Ground-state bootstrap of a soft mode with two components

On the whole of ℝ², with ħ = 1, H = ½(p_x² + p_y²) + V and
  V = −0.5(x² + y²) + 0.25(x² + y²)² + 3x²y² + x² + 3xy.
Bound the ground energy E₀ on both sides.

Bounds, including derived ones, are rounded outwards (lower ones down, upper ones up). Widths and growth factors come from the printed numbers, and keep two significant digits.

Expanded, V = 0.25x⁴ + 3.5x²y² + 0.25y⁴ + 0.5x² + 3xy − 0.5y². The ground state is invariant under (x, y) → (−x, −y). The partial derivatives of V are
  V_x = x³ + 7xy² + x + 3y
  V_y = 7x²y + y³ + 3x − y
Stationarity, ⟨[H, O]⟩ = 0, gives
  O = xp_x: ⟨p_x²⟩ = ⟨x⁴⟩ + 7⟨x²y²⟩ + ⟨x²⟩ + 3⟨xy⟩
  O = yp_y: ⟨p_y²⟩ = 7⟨x²y²⟩ + ⟨y⁴⟩ + 3⟨xy⟩ − ⟨y²⟩
  O = xp_y − yp_x: 6⟨x³y⟩ − 6⟨xy³⟩ + 3⟨x²⟩ − 2⟨xy⟩ − 3⟨y²⟩ = 0
So E₀ = ⟨ε⟩, with ε = 0.75x⁴ + 10.5x²y² + 0.75y⁴ + x² + 6xy − y².

Every state has ⟨O†O⟩ ≥ 0, and the ground state also has ⟨O†[H, O]⟩ ≥ 0, as O cannot lower its energy. For O = ∂_x + W, with a polynomial W, these are ⟨P⟩ ≥ 0 and ⟨N⟩ ≥ 0, where
  P = xV_x + W² − W_x, N = ½V_xx − 2WV_x + 0.5|∇W|², and likewise in the other variables.

From below:
  O = ∂_x + 1.5x + 0.5y: P₁ = x⁴ + 7x²y² + 3.25x² + 4.5xy + 0.25y² − 1.5
  O = ∂_y + 0.5x + 0.6y: P₂ = 7x²y² + y⁴ + 0.25x² + 3.6xy − 0.64y² − 0.6
  ε − 0.5P₁ − 0.5P₂ = 0.25x⁴ + 3.5x²y² + 0.25y⁴ − 0.75x² + 1.95xy − 0.805y² + 1.05
This equals 0.06 + vᵀGv, where the positive pivots of G's Gaussian elimination show that it is a sum of squares:
  v = (y², xy, x², 1), G = [0.25, 0, 0.23, −0.4025; 0, 3.04, 0, 0.975; 0.23, 0, 0.25, −0.375; −0.4025, 0.975, −0.375, 0.99], pivots ≈ 0.25, 3.0, 0.038, 0.029
Hence E₀ ≥ 0.06.

From above:
  O = ∂_x + 3.5x + 0.4y: N₃ = −7x⁴ − 0.8x³y − 49x²y² − 5.6xy³ − 5.5x² − 21.8xy + 1.1y² + 6.705
  O = ∂_y + 0.4x + 2.8y: N₄ = −5.6x³y − 39.2x²y² − 0.8xy³ − 5.6y⁴ + 1.1x² − 16xy + 7.1y² + 3.5
  −ε − 0.14N₃ − 0.16N₄ = 0.23x⁴ + 1.008x³y + 2.632x²y² + 0.912xy³ + 0.146y⁴ − 0.406x² − 0.388xy − 0.29y² − 1.4987
This equals −1.76 + vᵀGv:
  v = (y², xy, x², 1), G = [0.146, 0.456, 0.18, −0.145; 0.456, 2.272, 0.504, −0.194; 0.18, 0.504, 0.23, −0.203; −0.145, −0.194, −0.203, 0.2613], pivots ≈ 0.15, 0.85, 0.0041, 0.028
Hence E₀ ≤ 1.76.

Give weight 1 to x and y and weight 2 to each momentum. Both conditions, for all O up to a total weight, and stationarity, for products of two such O, form a semidefinite program in the moments. Its least and greatest ⟨H⟩ bound E₀, and its duals are checked exactly. The width between the bounds is relative to the zero-point energy, E₀ − min V ≈ 1.82.

constraints | free moments | lower | upper | width | seconds
⟨V⟩ with position moments only | 8 | −0.8126 | none | — | 0.02
weight 2, without ⟨O†[H, O]⟩ ≥ 0 | 7 | 0.11 | none | — | 0.02
weight 2 (8 operators) | 7 | 0.11 | 1.62 | 0.83 | 0.04
weight 3 (16 operators) | 15 | 0.973 | 1.22 | 0.14 | 0.07
weight 4 (30 operators) | 24 | 1.00358 | 1.054 | 0.028 | 0.2
weight 5 (50 operators) | 39 | 1.0039730 | 1.00415 | 9.7×10⁻⁵ | 0.7
weight 6 (80 operators) | 55 | 1.00397739 | 1.0039787 | 7.2×10⁻⁷ | 2
weight 7 (120 operators) | 79 | 1.00397748 | 1.00397749 | 5.5×10⁻⁹ | 10

Trial states give E₀ ≤ 1.24 (Hartree product) and E₀ ≤ 1.00397749 (44 oscillator states a variable). The bootstrap's upper bound passes the first at weight 3.

With constraints left out at weight 5, each bound's distance from the opposite end of the best interval, [1.00397748, 1.00397749], grows by the factor in brackets:

restriction | lower | upper
momenta appear in no product | 0.965 (×8700) | 1.35 (×2000)
no O above weight 2 mixes variables | 0.949 (×12000) | 1.27 (×1500)
⟨O†O⟩ only without momenta | 1.0025 (×330) | 1.016 (×70)
⟨O†O⟩ only to weight 4 | 1.003934 (×9.7) | 1.0105 (×38)
no O of weight 5 acts on x | 1.00362 (×80) | 1.028 (×140)

The same constraints bound other means. The further columns are uncertified.

mean of | certified at weight 5 | a loose optimum at weight 2, without ⟨O†[H, O]⟩ ≥ 0 | Hartree product state
x² | [0.30200, 0.30204] | 0.4285 | 0.26
y² | [0.50595, 0.50603] | 1.12 | 0.44
xy | [−0.14795, −0.14790] | −0.34 | −0.053
x⁴ | [0.25813, 0.25818] | 0.5508 | 0.20
p_x² | [1.05189, 1.05202] | 0.76 | 1.10

The loose optimum has ⟨x⁴⟩/⟨x²⟩² = 3.00, while the true ratio is in [2.829, 2.831]. O = −0.65x + y + 0.03x³ − 0.15x²y + 0.19xy² has zero mean, ⟨O[H, O]⟩ ≤ 0.5515 and ⟨O²⟩ ≥ 0.6758, so E₁ − E₀ ≤ 0.817 (diagonalization gives 0.802). The harmonic approximation min V + ½Σω, with min V ≈ −0.813 and ω ≈ 1.58, 3.16, gives 1.557, which is provably too high.